Bounds on the magnetization curve of the spin-1/2 Heisenberg antiferromagnet on a modulated simple cubic lattice, J = (1, 1/4, 1/2)

Spins 1/2 sit on an infinite simple cubic lattice with a periodic pattern of couplings. Its 3D cell has eight sites (A1 to A8), and A3(0,0,−1) is A3 shifted by (0,0,−1) cells. Each cell's 24 bonds form three symmetry classes:
class 1, J₁ = 1: A1–A3(0,0,−1), A1–A4, A2–A5, A2–A7, A3–A8, A4–A8(0,0,−1), A5–A6, A6–A7 (making squares)
class 2, J₂ = 1/4: A1–A3, A1–A4(0,1,0), A2–A5(0,1,0), A2–A7(0,0,−1), A3–A8(0,1,0), A4–A8, A5–A6(0,0,−1), A6–A7(0,−1,0) (making squares)
class 3, J₃ = 1/2: A1–A2, A1–A6(1,0,0), A2–A8(−1,1,−1), A3–A5(1,0,1), A3–A7, A4–A5, A4–A7(1,−1,0), A6–A8 (making chains)
H = Σ J Sᵢ·Sⱼ − h Σ Sᶻᵢ counts each bond once, with ħ = 1. Bound the ground-state energy per site e at every h ≥ 0, and the field h* at which all spins become polarized.

Decimal bounds and ranges are rounded outwards (lower ends down, upper ends up). Gaps come from the rounded bounds.

Let c₁, c₂, c₃ be the mean of ⟨S·S⟩ over each class, and m that of ⟨Sᶻ⟩. Then e = c₁ + (1/4)c₂ + (1/2)c₃ − hm. A piece with total spin T has Tᶻ ≤ T, so any rising line under its levels, plotted against T, is an operator inequality in Tᶻ. Averaged over the piece's symmetry copies, it holds for these means in any state. S₁, S₂, … are a piece's spins as listed, and a sum of spins shares its letter with its quantum number.

The bond A1–A3(0,0,−1) has levels −3/4, 1/4 at T = 0, 1, so c₁ ≥ max[−3/4, 2m − 3/4].
The bond A1–A3 likewise gives c₂ ≥ max[−3/4, 2m − 3/4].
The bond A1–A2 likewise gives c₃ ≥ max[−3/4, 2m − 3/4].
(a) On the six-arm star {A1, A2, A3, A4, A3(0,0,−1), A4(0,1,0), A6(1,0,0)}, K = S₂+…+S₇ and T = S₁+K give S₁·K = (1/2)T(T+1) − (1/2)K(K+1) − 3/8. Its lowest level for each T is −1, −3/2, −2, 3/2 at T = 1/2, 3/2, 5/2, 7/2, and Tᶻ averages to 7m. So
  2c₁ + 2c₂ + 2c₃ ≥ max[−2, (49/2)m − 43/4].
(b) On the square {A1, A8(0,0,−1), A4, A3(0,0,−1)} (opposite corners first), K = S₁+S₂, L = S₃+S₄ and T = K+L give K·L = (1/2)T(T+1) − (1/2)L(L+1) − (1/2)K(K+1). Its lowest level for each T is −2, −1, 1 at T = 0, 1, 2, and Tᶻ averages to 4m. So
  4c₁ ≥ max[−2, 4m − 2, 8m − 3].
(c) On the four-arm star {A1, A2, A4, A3(0,0,−1), A6(1,0,0)}, K = S₂+S₃+S₄+S₅ and T = S₁+K give S₁·K = (1/2)T(T+1) − (1/2)K(K+1) − 3/8. Its lowest level for each T is −1, −3/2, 1 at T = 1/2, 3/2, 5/2, and Tᶻ averages to 5m. So
  2c₁ + 2c₃ ≥ max[−3/2, (25/2)m − 21/4].

Minimizing e under these, with c₁ ≤ 1/4, c₂ ≤ 1/4, c₃ ≤ 1/4 and |m| ≤ 1/2, gives a broken line:
h | optimal c₁, c₂, c₃ | optimal m | e ≥
0 to 1/2 | −1/2, −1/4, −1/4 | 0 | −11/16
1/2 to 5/4 | −1/3, −1/4, −5/12 | 1/6 | −29/48 − (1/6)h
5/4 to 5/2 | −3/10, −7/20, −7/20 | 1/5 | −9/16 − (1/5)h
5/2 to 7/2 | −1/4, −1/4, −1/4 | 1/4 | −7/16 − (1/4)h
above 7/2 | 1/4, 1/4, 1/4 | 1/2 | 7/16 − (1/2)h
As e is concave in h, and its slope is at least −1/2, only the corners need proof, each by a positive combination of the inequalities:
  h = 0: e = (1/4)(c₁ + c₂ + c₃) + (1/2)c₁ + (1/4)(c₁ + c₃) ≥ −1/4 − 1/4 − 3/16 = −11/16
  h = 1/2: e = (1/4)(c₁ + c₂ + c₃) + (1/2)(c₁ − m) + (1/4)(c₁ + c₃) ≥ −1/4 − 1/4 − 3/16 = −11/16
  h = 5/4: e = (1/4)(c₃ − 2m) + (1/4)(c₁ + c₂ + c₃) + (3/4)(c₁ − m) ≥ −3/16 − 1/4 − 3/8 = −13/16
  h = 5/2: e = (1/4)(c₂ − 2m) + (1/2)(c₃ − 2m) + (c₁ − m) ≥ −3/16 − 3/8 − 1/2 = −17/16
  h = 7/2: e = (c₁ − 2m) + (1/4)(c₂ − 2m) + (1/2)(c₃ − 2m) ≥ −3/4 − 3/16 − 3/8 = −21/16

Trial states give upper bounds. In the cone state the spins have azimuth 0° at A1, 180° at A2, 180° at A3, 180° at A4, 0° at A5, 180° at A6, 0° at A7, 0° at A8 in every cell, and one polar angle θ. So e ≤ −(7/16) sin²θ + (7/16) cos²θ − (1/2)h cos θ, which is least at cos θ = (2/7)h, up to 1.
State 1 has each class-1 square at its lowest level with T = Tᶻ = 0: c₁ = −1/2, c₂ = 0, c₃ = 0 and m = 0, so e ≤ −1/2.
State 2 has all spins up: c₁ = 1/4, c₂ = 1/4, c₃ = 1/4 and m = 1/2, so e ≤ 7/16 − (1/2)h.

The pieces are added one at a time below. Gaps are relative to 0.500, the size of the trial energy at h = 0. The last column is what the inequalities allow once e is at most the trial energy, before that is rounded.
h | e ≥ from bonds | with (a) | with (b) | with (c) | e ≤ | gap | m over its saturated value
0 | −1.313 | −0.938 | −0.813 | −0.688 | −0.500 (state 1) | 38% | ≤ 0.45
0.5 | −1.313 | −0.938 | −0.813 | −0.688 | −0.500 (state 1) | 38% | ≤ 0.55
1 | −1.313 | −0.938 | −0.813 | −0.771 | −0.508 (cone) | 53% | ≤ 0.65
1.5 | −1.313 | −0.969 | −0.863 | −0.863 | −0.598 (cone) | 53% | ≤ 0.72
2 | −1.313 | −1.000 | −0.963 | −0.963 | −0.723 (cone) | 48% | 0.04 to 0.79
2.5 | −1.313 | −1.105 | −1.063 | −1.063 | −0.883 (cone) | 36% | 0.19 to 0.86
3 | −1.313 | −1.209 | −1.188 | −1.188 | −1.080 (cone) | 22% | 0.31 to 0.93

Above h = 7/2 the lower bound equals the polarized state's energy, so h* ≤ 7/2 = 3.5. The cone is lower than that state up to h = 7/2. So h* = 7/2 exactly.